A one-dimensional cluster A₂BC with contact forces

The real line holds two bosons A of mass 2, one particle B of mass 2 and one particle C of mass 3. H = Σpᵢ²/2mᵢ + Σgᵢⱼδ(xᵢ − xⱼ) over six pairs (ħ = 1), where g(AA) = −3, g(AB) = −2, g(AC) = −1 and g(BC) = −2. Is A₂BC stable, and where is the bottom E of its spectrum?

Decimal bounds, including those on the margin of stability, are rounded outwards (lower ones down, upper ones up). Percentages come from the printed bounds.

A pair of reduced mass μ has the cusp exp(−κ|x|), with κ = −μg: κ(AA) = 3 × 1 = 3, κ(AB) = 2 × 1 = 2, κ(AC) = 1 × 6/5 = 6/5 and κ(BC) = 2 × 6/5 = 12/5. So A₂ is bound at −½ × 3 × 3 = −9/2, AB is bound at −½ × 2 × 2 = −2, AC is bound at −½ × 6/5 × 1 = −3/5 and BC is bound at −½ × 12/5 × 2 = −12/5.

Hall–Post: the internal kinetic energy is the sum of the pairs' relative ones with weights (mᵢ + mⱼ)/9, and each weight divides that pair's energy. That gives E ≥ −(9/2)/(4/9) − 2 × 2/(4/9) − 2 × (3/5)/(5/9) − (12/5)/(5/9) = −5121/200 = −25.6050.

Barta: E is at least the least Hψ/ψ of any positive ψ. The product ψ of the six cusps cancels every δ, and decays in each gap at the rate a = Σκ of the pairs spanning it. With vᵢ = −∂ᵢ ln ψ/mᵢ, the six orderings up to reflection have
ordering | a | v | Hψ/ψ = −Σ½mv² | probability
AABC | 31/5, 32/5, 24/5 | −31/10, −1/10, 4/5, 8/5 | −961/100 − 1/100 − 16/25 − 96/25 = −141/10 | 0.2299
AACB | 31/5, 32/5, 32/5 | −31/10, −1/10, 0, 16/5 | −961/100 − 1/100 − 256/25 = −993/50 | 0.1724
ABAC | 31/5, 43/5, 24/5 | −31/10, −6/5, 19/10, 8/5 | −961/100 − 36/25 − 361/100 − 96/25 = −37/2 | 0.1711
ABCA | 31/5, 43/5, 31/5 | −31/10, −6/5, 4/5, 31/10 | −961/100 − 36/25 − 24/25 − 961/100 = −1081/50 | 0.1325
ACAB | 31/5, 43/5, 32/5 | −31/10, −4/5, 11/10, 16/5 | −961/100 − 24/25 − 121/100 − 256/25 = −1101/50 | 0.1283
BAAC | 32/5, 43/5, 24/5 | −16/5, −11/10, 19/10, 8/5 | −256/25 − 121/100 − 361/100 − 96/25 = −189/10 | 0.1658
The least value, in ACAB, proves E ≥ −1101/50 = −22.0200. The probabilities go as 1/Πa, and averaging with their unrounded values gives E ≤ −18.6541.

The v need not be a gradient. Squaring ∂ᵢ + mᵢvᵢ proves E ≥ −max Σ½mv² whenever the separation speeds of two neighbours, before and after their exchange, add up to at least −2g: 6 for AA, 4 for AB, 2 for AC and 4 for BC. The optimum rounds to this, with v reversed and negated in mirror images.
ordering | v | Σ½mv²
AABC | −3.44, −0.44, 0.82, 2.03 | 18.88095
AACB | −3.14, −0.14, 0.19, 2.98 | 18.81375
ABAC | −3.2, −1.1, 1.64, 1.77 | 18.83895
ABCA | −2.97, −1.11, 0.89, 2.76 | 18.85875
ACAB | −2.81, −0.76, 0.91, 3.05 | 18.8931
BAAC | −3.13, −1.23, 1.77, 1.72 | 18.8803
In AACB, for instance, AA has 2 × 3 = 6, AC has 0.33 + 1.67 = 2 with ACAB and CB has 2.79 + 1.21 = 4 with AABC. Hence E ≥ −18.8931.

For an upper bound, let the rate in a gap depend freely on the two groups that it separates: a = 6.2 for A–ABC, 6.2 for B–A₂C, 5.3 for C–A₂B, 6.9 for A₂–BC and 8.5 for AB–AC.
ordering | probability | v | Σ½mv² | contacts Σga
AABC | 0.2055 | −3.1, −0.35, 0.8, 53/30 | 15.05 | −18.6 − 13.8 − 10.6 = −43
AACB | 0.1757 | −3.1, −0.35, 7/30, 3.1 | 19.42 | −18.6 − 6.9 − 12.4 = −37.9
ABAC | 0.1668 | −3.1, −1.15, 1.6, 53/30 | 18.17 | −12.4 − 17 − 5.3 = −34.7
ABCA | 0.1426 | −3.1, −1.15, 23/30, 3.1 | 21.42 | −12.4 − 17 − 6.2 = −35.6
ACAB | 0.1426 | −3.1, −23/30, 1.15, 3.1 | 21.42 | −6.2 − 8.5 − 12.4 = −27.1
BAAC | 0.1668 | −3.1, −1.15, 1.6, 53/30 | 18.17 | −12.4 − 25.5 − 5.3 = −43.2
The unrounded entries give E ≤ −18.7507, and sums of 3, 8 and 24 such functions, with identical particles told apart and then symmetrized, give −18.7694, −18.7954 and −18.7991 (0.65 s).

Against E ≤ −18.7991, relative gaps are 36% for Hall–Post, 17% for Barta and 0.32% for the unrounded v, whose bound is −18.8601 (9 ms). Uncertified, the optimum's multipliers (and the trial state) give probability 0.180 (0.195) to AABC, 0.184 (0.179) to AACB and 0.166 (0.167) to BAAC, the trial state's three likeliest orderings, while ⟨δ⟩ is 3.83 (3.82) for AA, 3.36 (3.34) for AB, 2.92 (2.95) for AC and 3.47 (3.44) for BC.

The same bound on the fragments gives thresholds of at least −11.0935 for C + A₂B, −69/10 for A₂ + BC, at least −6.8368 for B + A₂C, at least −6.4454 for A + ABC and −13/5 for AB + AC. So A₂BC is stable, by at least 7.7056, or about 41% of |E|.